Ground-state bootstrap of three planar rotors with nematic coupling

The angles φⱼ have period 2π, and nⱼ = −i ∂/∂φⱼ has no cut-off. H = n₁² + n₂² + 2n₃² + V, with
  V = −cos 2φ₁ − cos 2φ₂ − cos 2φ₃ − 0.5 cos(2φ₁ − 2φ₃) − 0.5 cos(2φ₂ − 2φ₃).
Bound the ground energy E₀ on both sides.

Bounds are rounded outwards (lower ones down, upper ones up). Gaps and growth factors come from the printed numbers, and keep two significant digits.

The ground state is invariant under φ₃ → φ₃ + π, φ₂ → φ₂ + π, φ₁ → φ₁ + π, (φ₁, φ₂, φ₃) → (−φ₁, −φ₂, −φ₃) and (φ₁, φ₂) → (φ₂, φ₁). For an angle θ, write i[H, θ] = 2κm with [θ, m] = i, and V′ = i[m, V]. The stationarity of m sin tθ is the recursion 2κt⟨m cos tθ m⟩ = ⟨V′ sin tθ⟩ − ½κt³⟨cos tθ⟩. For instance, at t = 1:
  θ = 2φ₁: κ = 4, m = 0.5n₁, V′ = sin 2φ₁ + 0.5 sin(2φ₁ − 2φ₃)
    ⟨m cos θ m⟩ = (2 − 8⟨cos 2φ₁⟩ + ⟨cos 2φ₃⟩ − 2⟨cos 4φ₁⟩ − ⟨cos(4φ₁ − 2φ₃)⟩)/32
  θ = 2φ₁ − 2φ₃: κ = 12, m = (n₁ − 2n₃)/6, V′ = (2 sin 2φ₁ − 4 sin 2φ₃ + 3 sin(2φ₁ − 2φ₃) + 2 sin(2φ₂ − 2φ₃))/6
    ⟨m cos θ m⟩ = (3 + 4⟨cos 2φ₁⟩ + 2⟨cos 2φ₃⟩ − 72⟨cos(2φ₁ − 2φ₃)⟩ + 2⟨cos(2φ₁ − 2φ₂)⟩ − 2⟨cos(4φ₁ − 2φ₃)⟩ − 4⟨cos(2φ₁ − 4φ₃)⟩ − 3⟨cos(4φ₁ − 4φ₃)⟩ − 2⟨cos(2φ₁ + 2φ₂ − 4φ₃)⟩)/288
  θ = 2φ₃: κ = 8, m = 0.5n₃, V′ = sin 2φ₃ − 0.5 sin(2φ₁ − 2φ₃) − 0.5 sin(2φ₂ − 2φ₃)
    ⟨m cos θ m⟩ = (2 + ⟨cos 2φ₁⟩ + ⟨cos 2φ₂⟩ − 16⟨cos 2φ₃⟩ − 2⟨cos 4φ₃⟩ − ⟨cos(2φ₁ − 4φ₃)⟩ − ⟨cos(2φ₂ − 4φ₃)⟩)/64

For a real periodic F, H is the local energy ε = (H exp F)/exp F plus a positive form in the operators ∂ⱼ − ∂ⱼF. Take
  F = 0.22 cos 2φ₁ + 0.22 cos 2φ₂ + 0.12 cos 2φ₃ + 0.04 cos(2φ₁ − 2φ₃) + 0.04 cos(2φ₂ − 2φ₃)
  ∂₁F = −0.44 sin 2φ₁ − 0.08 sin(2φ₁ − 2φ₃)
  ∂₂F = −0.44 sin 2φ₂ − 0.08 sin(2φ₂ − 2φ₃)
  ∂₃F = −0.24 sin 2φ₃ + 0.08 sin(2φ₁ − 2φ₃) + 0.08 sin(2φ₂ − 2φ₃)
  ε = −0.2704 − 0.1584 cos 2φ₁ − 0.1584 cos 2φ₂ − 0.1104 cos 2φ₃ + 0.0968 cos 4φ₁ − 0.02 cos(2φ₁ − 2φ₃) − 0.0128 cos(2φ₁ − 2φ₂) + 0.0968 cos 4φ₂ − 0.02 cos(2φ₂ − 2φ₃) + 0.0576 cos 4φ₃ + 0.0352 cos(4φ₁ − 2φ₃) + 0.0384 cos(2φ₁ − 4φ₃) + 0.0352 cos(4φ₂ − 2φ₃) + 0.0384 cos(2φ₂ − 4φ₃) + 0.0096 cos(4φ₁ − 4φ₃) + 0.0128 cos(2φ₁ + 2φ₂ − 4φ₃) + 0.0096 cos(4φ₂ − 4φ₃)
A sum of squares proves ε ≥ −0.78, so E₀ ≥ −0.78.

At level L, an operator O combines products of up to L of V's exponentials, and of up to L − 1 with one nⱼ. Every state has ⟨O†O⟩ ≥ 0, and the ground state is stationary and has ⟨O†[H, O]⟩ ≥ 0 too. The least and greatest ⟨H⟩ that they allow bound E₀, by exactly checked semidefinite duals. The gap is from the lower bound to the best trial energy, relative to the energy gained from V, −E₀ ≈ 0.358.

L | operators | lower, from ⟨O†O⟩ alone | lower | upper | gap | seconds
1 | 14 | −0.671 | −0.392 | none | 0.095 | 0.2
2 | 78 | −0.3623 | −0.358035 | 2.390 | 5.9×10⁻⁵ | 4

Trial states give E₀ ≤ −0.339 (a product state) and E₀ ≤ −0.358014 (all |nⱼ| ≤ 9). The bootstrap's upper bound can't pass about 0.52, the ground energy with n shifted by (0.5, 0.5, 0.5), whose commutators are the same. With constraints left out at level 2:

restriction | lower | distance from the best trial energy grows by
no exponential multiplies an nⱼ | −0.3624 | ×210
⟨O†[H, O]⟩ ≥ 0 only at level 1, stationarity kept | −0.3614 | ×160
no product of two exponentials | −0.3651 | ×340
no new operator uses 2φ₁ or 2φ₂ | −0.380 | ×1000
no new operator uses 2φ₃ | −0.3623 | ×200

The constraints bound other means too. The last two columns are uncertified.

mean of | certified at level 2, with ⟨H⟩ ≤ the trial energy | an optimum of ⟨O†O⟩ ≥ 0 at level 1 | product state
cos(2φ₁ − 2φ₃) | [0.07539, 0.07584] | 0.17 | 0.039
cos 2φ₁ | [0.25201, 0.25293] | 0.40 | 0.25
cos 2φ₃ | [0.15208, 0.15269] | 0.29 | 0.15
n₁² | [0.13393, 0.13492] | 0.19 | 0.13
n₁n₂ | [−0.00029, −0.00016] | −0.0045 | 0 within 10⁻⁴
n₃² | [0.05288, 0.05325] | 0.100 | 0.048

Second-order perturbation theory gives −0.3333, which is provably too high.